Bounds without integrals for an oscillator with a non-polynomial term on the half-line

(a) A particle on the half-line x > 0, with ψ(0) = 0, has H = −d²/dx² + V with V = x²/4 + 4/(1 + x²)² (ħ²/2m = 1). E₀ is its lowest energy. Enclose E₀ between the extremes of local energies.
(b) As in (a), with V = x²/2 + 4/(1 + x²)².
(c) As in (a), with V = 2x² + 4/(1 + x²)².

Bounds are rounded outwards (lower ones down, upper ones up). Gaps and percentages come from the rounded numbers as printed.

(a) Writing ψ = xf(x) makes f a radial function in 3 dimensions, with ∇²f = f″ + 2f′/x and weight x². Put y = 1/(1 + x²) ∈ (0, 1], so that y′ = −2xy², x² = 1/y − 1 and V = 1/(4y) − 1/4 + 4y².

The positive function φ = exp(−∫W dx) has the local energy U = Hφ/φ = V + div W − W², where div W = W′ + 2W/x. Barta's inequality gives E₀ ≥ inf U. If φ has finite energy, its energy is an average of U, so E₀ ≤ sup U too.

With W = x(a + by), U = (1/4 − a²)/y + a² − 2ab + 3a − 1/4 + (2ab − b² + b)y + (b² + 2b + 4)y², and inf U is largest near a = 0.500 and b = −0.664. For W = x(1/2 − 2y/3),
  div W = 3/2 − 2y/3 − 4y²/3 and W² = 1/(4y) − 11/12 + 10y/9 − 4y²/9
  U = 13/6 − 16y/9 + 28y²/9
  U − 153/80 = 61/240 − 16y/9 + 28y²/9 = (28/9)(y − 2/7)² + 1/5040 ≥ 0
so E₀ ≥ 153/80 > 1.912.

The same form can make sup U small instead. For W = x(5/8 − 5y/4),
  div W = 15/8 − 5y/4 − 5y²/2 and W² = 25/(64y) − 125/64 + 25y/8 − 25y²/16
  U = −9/(64y) + 229/64 − 35y/8 + 49y²/16
  y(17/8 − U) = 9/64 − 93y/64 + 35y²/8 − 49y³/16 = (49/16)(1 − y)(y − 3/14)² ≥ 0
so E₀ ≤ 17/8 = 2.125. Here W → ∞ as x → ∞, so φ decays.

With W = x(a + by + ky²), U = (1/4 − a²)/y + a² − 2ab + 3a − 1/4 + (2ab − 2ak − b² + b)y + (2ak + b² − 2bk + 2b − k + 4)y² + (2bk − k² + 4k)y³ + k²y⁴, and inf U is largest near a = 0.500, b = −0.572 and k = −0.601. For W = x(1/2 − 23y/40 − 23y²/40),
  div W = 3/2 − 23y/40 − 23y²/40 − 23y³/10 and W² = 1/(4y) − 33/40 + 529y/1600 + 1449y²/1600 − 529y³/1600 − 529y⁴/1600
  U = 83/40 − 1449y/1600 + 4031y²/1600 − 3151y³/1600 + 529y⁴/1600
  U − 79/40 = (y − 1/4)²[(1 − y)(943/640 − 529y/1600) + 631/5120] + 17/81920 + 7y/1280 ≥ 0
so E₀ ≥ 79/40 = 1.975.

So 1.975 ≤ E₀ ≤ 2.125, a gap of 14% of the zero-point energy (1.06). Numerically (uncertified) E₀ ≈ 1.9964. On the same scale the lower bounds 1.912 and 1.975 miss it by 8.0% and 2.0%, and the upper by 12%.

(b) Put y = 1/(1 + x²) ∈ (0, 1], so that y′ = −2xy², x² = 1/y − 1 and V = 1/(2y) − 1/2 + 4y².

With W = x(a + by), U = (1/2 − a²)/y + a² − 2ab + 3a − 1/2 + (2ab − b² + b)y + (b² + 2b + 4)y², and inf U is largest near a = 0.707 and b = −0.698. For W = x(7/10 − 7y/10),
  div W = 21/10 − 7y/10 − 7y²/5 and W² = 49/(100y) − 147/100 + 147y/100 − 49y²/100
  U = 1/(100y) + 307/100 − 217y/100 + 309y²/100
  y(U − 173/64) = 1/100 + 587y/1600 − 217y²/100 + 309y³/100 = (y − 3/8)²(197/3200 + 309y/100) + (11/128)(y − 1/8)² ≥ 0
so E₀ ≥ 173/64 > 2.703.

The same form can make sup U small instead. For W = x(4/5 − 23y/20),
  div W = 12/5 − 23y/20 − 23y²/10 and W² = 16/(25y) − 62/25 + 253y/80 − 529y²/400
  U = −7/(50y) + 219/50 − 69y/16 + 1209y²/400
  y(59/20 − U) = 7/50 − 143y/100 + 69y²/16 − 1209y³/400 = (1 − y)[(1209/400)(y − 86/403)² + 19/8060] ≥ 0
so E₀ ≤ 59/20 = 2.95. Here W → ∞ as x → ∞, so φ decays.

So 2.703 ≤ E₀ ≤ 2.950, a gap of 17% of the zero-point energy (1.44). Numerically (uncertified) E₀ ≈ 2.8253. On the same scale the lower bound misses it by 8.5%, and the upper by 8.7%.

(c) Put y = 1/(1 + x²) ∈ (0, 1], so that y′ = −2xy², x² = 1/y − 1 and V = 2/y − 2 + 4y².

With W = x(a + by²), U = (2 − a²)/y + a² + 3a − 2 − 2aby + (2ab − b + 4)y² + (4b − b²)y³ + b²y⁴, and inf U is largest near a = 1.26 and b = −0.790. For W = x(19/15 − 4y²/5),
  div W = 19/5 + 4y²/5 − 16y³/5 and W² = 361/(225y) − 361/225 − 152y/75 + 152y²/75 + 16y³/25 − 16y⁴/25
  U = 89/(225y) + 766/225 + 152y/75 + 208y²/75 − 96y³/25 + 16y⁴/25
  y(U − 27/5) = 89/225 − 449y/225 + 152y²/75 + 208y³/75 − 96y⁴/25 + 16y⁵/25 = (1 − y)[y(y − 1/3)²(208/75 − 16y/25) + (176/75)(y − 161/396)² + 512/66825] ≥ 0
so E₀ ≥ 27/5 = 5.4.

The same form can make sup U small instead. For W = x(17/12 − 5y²/4),
  div W = 17/4 + 5y²/4 − 5y³ and W² = 289/(144y) − 289/144 − 85y/24 + 85y²/24 + 25y³/16 − 25y⁴/16
  U = −1/(144y) + 613/144 + 85y/24 + 41y²/24 − 105y³/16 + 25y⁴/16
  y(697/120 − U) = 1/144 + 1117y/720 − 85y²/24 − 41y³/24 + 105y⁴/16 − 25y⁵/16 = (y − 3/5)²[y²(75/16 − 25y/16) + 215y/48 + 1/288] + (41/288)(y − 1/5)² ≥ 0
so E₀ ≤ 697/120 < 5.81. Here W → ∞ as x → ∞, so φ decays.

So 5.40 ≤ E₀ ≤ 5.81, a gap of 15% of the zero-point energy (2.76). Numerically (uncertified) E₀ ≈ 5.519. On the same scale the lower bound misses it by 4.3%, and the upper by 11%.